Lehmann's and Ritz's bounds from two functions for a Hulthén potential with exponential terms

A particle in three dimensions has H = −∇² + V with V = −16/(e^r − 1) − 10e^(−r) (ħ²/2m = 1). E₀ < E₁ < … are its levels among s states. Enclose E₀ and E₁ with 2 × 2 matrices.

Bounds, including those on roots, are rounded outwards (lower ones down, upper ones up). Percentage gaps come from the rounded numbers as printed.

On u = rψ, with u(0) = 0, H acts as −u″ + Vu. Put z = 1 − e^(−r) ∈ (0, 1), so that z′ = 1 − z and V = −16/z + 6 + 10z.

Let E₂ mean the edge of the continuum if there is no third level. The Hulthén potential V₀ = −19/z has levels eₙ = −(19 + (n + 1)²)²/(2n + 2)² while (n + 1)² < 19, and a continuum from −19. Since
  z(V − V₀ − 101/6) = 3 − 65z/6 + 10z² = 10(z − 13/24)² + 19/288 ≥ 0
min–max gives E₂ ≥ −196/9 + 101/6 = −89/18 > −5.

Put K = H + 5, and take χ₁ = φ = z e^(−3r) and χ₂ = zφ. Then Kχ₁ = (−9/z − 5 + 10z)φ and Kχ₂ = (−2/z + 2 − 14z + 10z²)φ. Averaging over the normalized φ², ⟨zⁿ⁺¹⟩/⟨zⁿ⟩ = (n + 3)/(n + 9), so ⟨1/z²⟩ = 28, ⟨1/z⟩ = 4, ⟨z⟩ = 1/3, ⟨z²⟩ = 2/15, ⟨z³⟩ = 2/33 and ⟨z⁴⟩ = 1/33. Then
  A₁₁ = (χ₁, Kχ₁) = ⟨−9/z − 5 + 10z⟩ = −36 − 5 + 10/3 = −113/3
  A₁₂ = (χ₁, Kχ₂) = ⟨−2/z + 2 − 14z + 10z²⟩ = −8 + 2 − 14/3 + 4/3 = −28/3
  A₂₂ = (χ₂, Kχ₂) = ⟨−2 + 2z − 14z² + 10z³⟩ = −2 + 2/3 − 28/15 + 20/33 = −428/165
  B₁₁ = (Kχ₁, Kχ₁) = ⟨81/z² + 90/z − 155 − 100z + 100z²⟩ = 2268 + 360 − 155 − 100/3 + 40/3 = 2453
  B₁₂ = (Kχ₁, Kχ₂) = ⟨18/z² − 8/z + 96 − 190z² + 100z³⟩ = 504 − 32 + 96 − 76/3 + 200/33 = 6036/11
  B₂₂ = (Kχ₂, Kχ₂) = ⟨4/z² − 8/z + 60 − 96z + 236z² − 280z³ + 100z⁴⟩ = 112 − 32 + 60 − 32 + 472/15 − 560/33 + 100/33 = 6904/55
and the overlaps are S = [[1, 1/3], [1/3, 2/15]]. A is negative definite, with determinant 1748/165.

Write E = −5 − s. Ritz's det(A + sS) = 0 is 11s² − 690s + 5244 = 0, with roots of at least 53.879 and 8.848. Lehmann's det(B + sA) = 0 is 4807s² − 384879s + 3093114 = 0, with roots of at most 71.005 and 9.063. The latter is Ritz's method for 1/K on the vectors Kχ, and gives lower bounds on E₀ and E₁, since K has no third negative level.

So −76.005 ≤ E₀ ≤ −58.879 and −14.063 ≤ E₁ ≤ −13.848, gaps of 34% and 0.42% of the numerical spacing. The uncertified numerical values are −64.5939 and −13.9968.